Density-matrix bounds for FPP as the P1–F bond stretches, (7e, 6o)

The model geometry is Cs, with these bond lengths in Å: P1–F 1.63; P1–P2 2.01. Angle: P2–P1–F 107°. From there P1–F is set to r = 1.4, 1.63, 2, 2.4, 2.8 and 3.3 Å, the pieces moving rigidly. At each point H is the Coulomb Hamiltonian of 7 electrons in the 6 natural orbitals of a ²A′ CASSCF/cc-pVDZ solution, with 16 inner orbitals (13 a′, 3 a″) kept full. This finite model is defined by its integrals in double precision, and its lower bounds say nothing about the continuum.

Orbitals at 1.63 Å (Cs labels; main atomic weights):
1 (a′): mixed; P1 3s 49%, P2 3s 22%
2 (a′): σ(P1–F); F 2p 70%, P1 3p 23%
3 (a″): π(P1–P2); P2 3p 53%, P1 3p 45%
4 (a′): P2 3p
5 (a″): π*(P1–P2); P1 3p 50%, P2 3p 47%
6 (a′): σ*(P1–F); P1 3p 48%, F 2p 14%, non-valence 22%

E(r) is H's lowest doublet eigenvalue, in millihartree (mEh) from −780.889 hartree. The correlation energy will mean its depth below Φ, the high-spin determinant of these orbitals with most weight in that state. How do the lower bounds hold up along this path, and what do they prove about its shape?

Energy bounds are rounded outwards (lower ones down, upper ones up). The gaps and percentages that follow come from the printed numbers.

⟨H⟩ is linear in the one- and two-electron density matrices (the moments), so its minimum under conditions that every state obeys is a lower bound, here certified in interval arithmetic. The minimizing moments are called the optimum. With annihilators a, occupations n = a†a and their total N, ⟨B†B⟩ ≥ 0 for any linear combination B of monomials aa (D), a†a† (Q) or a†a (G). For aaa (T1) or a†aa (T2), the three-electron terms cancel in ⟨B†B + BB†⟩ ≥ 0. With S_z = S = 1/2, the sum rules are ⟨X(N↑ − 4)⟩ = ⟨X(N↓ − 3)⟩ = ⟨XS₊⟩ = 0 for X = 1 or a†a.

Full CI gives the trial state Ψ (²A′), which is numerically exact, so the gaps below are the lower bounds' own slack.
r | natural occupations | weight of Φ | correlation energy | E ≤
1.4 Å | 1.99 1.99 1.88 1.00 0.13 0.01 | 0.92 | 44.4 | 3.053
1.63 Å | 1.99 1.98 1.87 1.00 0.13 0.02 | 0.92 | 52.6 | −52.340
2 Å | 1.99 1.93 1.87 1.00 0.14 0.07 | 0.89 | 75.5 | −25.225
2.4 Å | 1.99 1.87 1.85 1.00 0.16 0.13 | 0.83 | 95.2 | 0.838
2.8 Å | 1.99 1.88 1.88 1.00 0.13 0.13 | 0.88 | 75.2 | −4.128
3.3 Å | 1.99 1.88 1.88 1.00 0.13 0.13 | 0.88 | 74.6 | −6.944

Lower bounds, with each gap as a share of the correlation energy:
r | DQ | DQG | DQG+T1 | DQG+T1+T2
1.4 Å | −21.2 (55%) | 2.220 (1.9%) | 2.782 (0.61%) | 3.048 (0.011%)
1.63 Å | −94.5 (80%) | −54.088 (3.3%) | −52.915 (1.1%) | −52.355 (0.029%)
2 Å | −144.7 (158%) | −29.91 (6.2%) | −27.180 (2.6%) | −25.339 (0.15%)
2.4 Å | −185.7 (196%) | −6.00 (7.2%) | −2.43 (3.4%) | 0.053 (0.82%)
2.8 Å | −191.7 (249%) | −8.68 (6.1%) | −6.35 (3.0%) | −5.118 (1.3%)
3.3 Å | −192.7 (249%) | −10.85 (5.2%) | −8.98 (2.7%) | −7.943 (1.3%)
mean seconds | 0.3 | 0.5 | 0.9 | 4.9

Next is the DQG optimum, uncertified. An eigenvalue is the least value of a condition's mean square over B with coefficients of norm 1 (– if above −10⁻⁵).
r | DQG gap | largest difference from Ψ's occupations | T1 eigenvalue | T2 eigenvalue | gap closed by T1
1.4 Å | 0.833 | 0.0011 | −0.0019 | −0.0035 | 67%
1.63 Å | 1.748 | 0.0019 | −0.0033 | −0.0057 | 67%
2 Å | 4.685 | 0.0097 | −0.0085 | −0.013 | 58%
2.4 Å | 6.838 | 0.018 | −0.013 | −0.021 | 52%
2.8 Å | 4.552 | 0.014 | −0.0075 | −0.014 | 51%
3.3 Å | 3.906 | 0.013 | −0.0071 | −0.013 | 48%

At 1.63 Å, Ψ has the leading weights |222100⟩ 0.916, |220120⟩ 0.056, |221110⟩ 0.012 (digits are occupations of that point's natural orbitals, in order). The DQG optimum violates T1, for example on orbitals 1 [mixed], 3 [π(P1–P2)] and 5 [π*(P1–P2)]. For B = a₅↓a₃↓a₁↓ (braces are anticommutators), {B†, B} = n₁↓n₃↓n₅↓ + (1−n₁↓)(1−n₃↓)(1−n₅↓) = 1 − n₁↓ − n₃↓ − n₅↓ + n₁↓n₃↓ + n₁↓n₅↓ + n₃↓n₅↓ has the mean 0.0003 in Ψ, but −0.0009 in that optimum. Alone, this inequality gives E ≥ −54.056, closing 1.8% of the gap.

That optimum also violates T2, for example on orbitals 3 [π(P1–P2)] and 6 [σ*(P1–F)]. For B = a†₆↓a₆↑a₃↓, {B†, B} = n₃↓n₆↑(1−n₆↓) + (1−n₃↓)(1−n₆↑)n₆↓ = n₆↓ + n₃↓n₆↑ − n₃↓n₆↓ − n₆↑n₆↓ has the mean 0.0012 in Ψ, but −0.0014 in that optimum. Alone, this inequality gives E ≥ −54.084, closing 0.2% of the gap.

At 2.4 Å, where the DQG gap is largest in mEh, Ψ has the leading weights |222100⟩ 0.828, |221110⟩ 0.061, |202102⟩ 0.037. The DQG optimum violates T2, for example on orbitals 2 [π(P1–P2)], 5 [in-plane π*(P1–P2)] and 6 [π*(P1–P2)]. Take B₁ = a†₅↓a₆↓a₂↓ and B₂ = a†₅↑a₆↓a₂↑.
rounded mean of | Ψ | DQG
{B₁†, B₁} = n₂↓(1−n₅↓)n₆↓ + (1−n₂↓)n₅↓(1−n₆↓) = n₅↓ − n₂↓n₅↓ + n₂↓n₆↓ − n₅↓n₆↓ | 0.0093 | 0.0064
{B₂†, B₂} = n₂↑(1−n₅↑)n₆↓ + (1−n₂↑)n₅↑(1−n₆↓) | 0.0080 | 0.0013
{B₁†, B₂} = −[n₆↓ + (1−n₆↓)]a†₂↓a†₅↑a₅↓a₂↑ = −a†₂↓a†₅↑a₅↓a₂↑ | −0.0043 | −0.0078
In the last column the cross term's size exceeds the Cauchy–Schwarz limit √(0.0064×0.0013) = 0.0029. For B = B₁ + B₂, ⟨B†B + BB†⟩ = 0.0064 + 0.0013 − 2×0.0078 = −0.0079, against 0.0087 in Ψ. Alone, this 2×2 block gives E ≥ −5.96, closing 0.6% of the gap.

That optimum also violates T1, for example on orbitals 3 [in-plane π(P1–P2)], 4 [mixed] and 5 [in-plane π*(P1–P2)]. Take B₁ = a₅↓a₅↑a₄↓ and B₂ = a₅↓a₄↑a₃↓.
rounded mean of | Ψ | DQG
{B₁†, B₁} = n₄↓n₅↑n₅↓ + (1−n₄↓)(1−n₅↑)(1−n₅↓) = 1 − n₄↓ − n₅↑ − n₅↓ + n₄↓n₅↑ + n₄↓n₅↓ + n₅↑n₅↓ | 0.869 | 0.867
{B₂†, B₂} = n₃↓n₄↑n₅↓ + (1−n₃↓)(1−n₄↑)(1−n₅↓) | 0.049 | 0.046
{B₁†, B₂} = [n₅↓ + (1−n₅↓)]a†₄↓a†₅↑a₄↑a₃↓ = a†₄↓a†₅↑a₄↑a₃↓ | −0.195 | −0.209
In the last column the cross term's size exceeds the Cauchy–Schwarz limit √(0.867×0.046) = 0.200. For B = B₁ + 4B₂, ⟨B†B + BB†⟩ = 0.867 + 16×0.046 − 8×0.209 = −0.069, against 0.093 in Ψ. Alone, this 2×2 block gives E ≥ −5.97, closing 0.4% of the gap.

At 3.3 Å, Ψ has the leading weights |222100⟩ 0.878, |220120⟩ 0.037, |202102⟩ 0.036. The DQG optimum violates T2, for example on orbitals 3 [π(P1–P2)], 5 [π*(P1–P2)] and 6 [in-plane π*(P1–P2)]. Take B₁ = a†₆↓a₅↓a₃↓ and B₂ = a†₆↑a₅↓a₃↑.
rounded mean of | Ψ | DQG
{B₁†, B₁} = n₃↓n₅↓(1−n₆↓) + (1−n₃↓)(1−n₅↓)n₆↓ = n₆↓ + n₃↓n₅↓ − n₃↓n₆↓ − n₅↓n₆↓ | 0.011 | 0.005
{B₂†, B₂} = n₃↑n₅↓(1−n₆↑) + (1−n₃↑)(1−n₅↓)n₆↑ | 0.009 | −0.001
{B₁†, B₂} = −[n₅↓ + (1−n₅↓)]a†₃↓a†₆↑a₆↓a₃↑ = −a†₃↓a†₆↑a₆↓a₃↑ | −0.006 | −0.008
The last column's −0.001 for B₂ is already impossible, and the cross term makes it worse. For B = B₁ + B₂, ⟨B†B + BB†⟩ = 0.005 − 0.001 − 2×0.008 = −0.012, against 0.008 in Ψ. Alone, this 2×2 block, the better of two tried, gives E ≥ −10.78, closing 1.8% of the gap.

One point's lower bound and another's upper bound enclose E(3.3 Å) − E(1.63 Å), which the trial energies put at 45.396.
conditions | at least | at most | width over that
DQG | −10.85 − (−52.340) = 41.49 | −6.944 − (−54.088) = 47.144 | 12%
DQG+T1 | −8.98 − (−52.340) = 43.36 | −6.944 − (−52.915) = 45.971 | 5.8%
DQG+T1+T2 | −7.943 − (−52.340) = 44.397 | −6.944 − (−52.355) = 45.411 | 2.2%
DQG proves that 1.63 Å is the lowest of these points in this orbital space, whereas DQ cannot rule out 2 Å, 2.4 Å, 2.8 Å or 3.3 Å.